Landau levels with both Rashba and Dresselhaus coupling

An electron in the continuum plane has H = ½π² + 0.6(σ_xπ_y − σ_yπ_x) + 0.8(σ_xπ_x − σ_yπ_y) − 0.25σ_z, with π = p + ½(−y, x) for a field B = 1, Pauli matrices σ and ħ = m = e = 1. With n the Landau index, the parity (−1)ⁿσ_z is conserved. Enclose E, the lowest Landau level of parity +1.

Bounds, including intermediate ones, are rounded outwards (lower ones down, upper ones up). Relative gaps and percentages come from the printed numbers.

The state (n, σ_z) has energy (n + ½) − 0.25σ_z. The Rashba term joins (n, ↑) to (n + 1, ↓), with the squared element 2·1·0.6²(n + 1) = 0.72(n + 1). The Dresselhaus term joins (n, ↓) to (n + 1, ↑), with 1.28(n + 1). The sector is a chain with energies aᵢ and bonds bᵢ from i to i + 1:
i | n, spin | aᵢ | bᵢ²
0 | 0, ↑ | 0.25 | 0.72
1 | 1, ↓ | 1.75 | 2.56
2 | 2, ↑ | 2.25 | 2.16
3 | 3, ↓ | 3.75 | 5.12
4 | 4, ↑ | 4.25 | 3.6
5 | 5, ↓ | 5.75 | 7.68
6 | 6, ↑ | 6.25 | 5.04
7 | 7, ↓ | 7.75 | 10.24
8 | 8, ↑ | 8.25 | 6.48
9 | 9, ↓ | 9.75 | 12.8
10 | 10, ↑ | 10.25 | 7.92
11 | 11, ↓ | 11.75 | 15.36

Completing the square on the lowering operator leaves 0.5 − 0.25 − 0.72 = −0.47 for ↑ and 0.5 + 0.25 − 1.28 = −0.53 for ↓, so H ≥ −0.53.

Cutting the chain gives upper bounds. For lower bounds, Cauchy–Schwarz trades each bond b of the tail for shifts −w and −b²/w of its two sites. If the tail then stays above ε, there are at most as many levels below ε as negative pivots dᵢ = aᵢ − ε − bᵢ²/dᵢ₊₁.

Keep 5 sites, with w alternating between 0.73 and 1.3 from b₄ on. Site 5 becomes 5.75 − 1.3 − 3.6/0.73 ≥ −0.4816, and site 6 becomes 6.25 − 0.73 − 7.68/1.3 ≥ −0.3877. Every two sites these rise by 0.027 and 0.031. At ε = −0.4919:
  d₄ = 4.7419 − 0.73 ≈ 4.0119
  d₃ = 4.2419 − 5.12/4.0119 ≈ 2.965697
  d₂ = 2.7419 − 2.16/2.965697 ≈ 2.013572
  d₁ = 2.2419 − 2.56/2.013572 ≈ 0.9705275
  d₀ = 0.7419 − 0.72/0.9705275 ≈ 0.000035
With no negative pivots, E ≥ −0.4919. The plain cut at ε = −0.4828 has
  d₄ = 4.7328
  d₃ = 4.2328 − 5.12/4.733 ≈ 3.151
  d₂ = 2.7328 − 2.16/3.151 ≈ 2.0473
  d₁ = 2.2328 − 2.56/2.0473 ≈ 0.98237
  d₀ = 0.7328 − 0.72/0.98237 ≈ −0.00012
With one negative pivot, E ≤ −0.4828.

Keep 10 sites, with w alternating between 1.3 and 0.73 from b₉ on. Site 10 becomes 10.25 − 0.73 − 12.8/1.3 ≥ −0.32615385, and site 11 becomes 11.75 − 1.3 − 7.92/0.73 ≥ −0.39931507. Every two sites these rise by 0.031 and 0.027. At ε = −0.49180663:
  d₉ = 10.24180663 − 1.3 ≈ 8.94180663
  d₈ = 8.74180663 − 6.48/8.94180663 ≈ 8.017120863
  d₇ = 8.24180663 − 10.24/8.017120863 ≈ 6.964540118
  d₆ = 6.74180663 − 5.04/6.964540118 ≈ 6.0181407577
  d₅ = 6.24180663 − 7.68/6.0181407577 ≈ 4.9656649927
  d₄ = 4.74180663 − 3.6/4.9656649927 ≈ 4.0168282021
  d₃ = 4.24180663 − 5.12/4.0168282021 ≈ 2.967169095
  d₂ = 2.74180663 − 2.16/2.967169095 ≈ 2.013840029
  d₁ = 2.24180663 − 2.56/2.013840029 ≈ 0.970603375
  d₀ = 0.74180663 − 0.72/0.970603375 ≈ 0.000000019
With no negative pivots, E ≥ −0.49180663. The plain cut at ε = −0.49180589 has
  d₉ = 10.24180589
  d₈ = 8.74180589 − 6.48/10.24180589 ≈ 8.109104971
  d₇ = 8.24180589 − 10.24/8.109104971 ≈ 6.9790278107
  d₆ = 6.74180589 − 5.04/6.9790278107 ≈ 6.01964226826
  d₅ = 6.24180589 − 7.68/6.01964226826 ≈ 4.96598256733
  d₄ = 4.74180589 − 3.6/4.96598256733 ≈ 4.0168738245
  d₃ = 4.24180589 − 5.12/4.0168738245 ≈ 2.9671828314
  d₂ = 2.74180589 − 2.16/2.9671828314 ≈ 2.0138426593
  d₁ = 2.24180589 − 2.56/2.0138426593 ≈ 0.9706042953
  d₀ = 0.74180589 − 0.72/0.9706042953 ≈ −0.000000017
With one negative pivot, E ≤ −0.49180589.

In exact arithmetic, with gaps relative to the cyclotron energy 1:
sites | first w | lower | upper | relative gap | seconds
1 | 0.75 | −0.52 | 0.26 | 0.78 | 0.03
2 | 1.3 | −0.51 | −0.13 | 0.38 | 0.03
3 | 0.76 | −0.50 | −0.37 | 0.13 | 0.03
4 | 1.3 | −0.494 | −0.449 | 0.045 | 0.03
5 | 0.73 | −0.4919 | −0.4828 | 0.0091 | 0.03
6 | 1.3 | −0.4919 | −0.4896 | 0.0023 | 0.04
8 | 1.3 | −0.491808 | −0.491753 | 5.5e-5 | 0.04
10 | 1.3 | −0.49180663 | −0.49180589 | 7.4e-7 | 0.04
12 | 1.3 | −0.4918066077 | −0.4918066013 | 6.4e-9 | 0.03

The eigenstate's weights on sites 0 to 9 are about 0.4150, 0.3172, 0.2002, 0.0491, 0.0156, 0.0023, 4.8e-4, 5.0e-5, 8.0e-6 and 6.4e-7 (uncertified). They give ⟨σ_z⟩ ≈ 0.263. Second-order perturbation theory from site 0 gives 0.25 − 0.72/1.5 ≈ −0.230, which is above the best upper bound by 26% of 1.

The first three levels of each parity:
parity | level | lower | upper
+1 | 1 | −0.49181 | −0.49180
+1 | 2 | 0.41536 | 0.41537
+1 | 3 | 1.36316 | 1.36317
−1 | 1 | −0.50040 | −0.50039
−1 | 2 | 0.54523 | 0.54524
−1 | 3 | 1.65105 | 1.65106
The ground level has parity −1, and the first gap lies between 0.00858 and 0.00860, against 0.5 without spin–orbit coupling.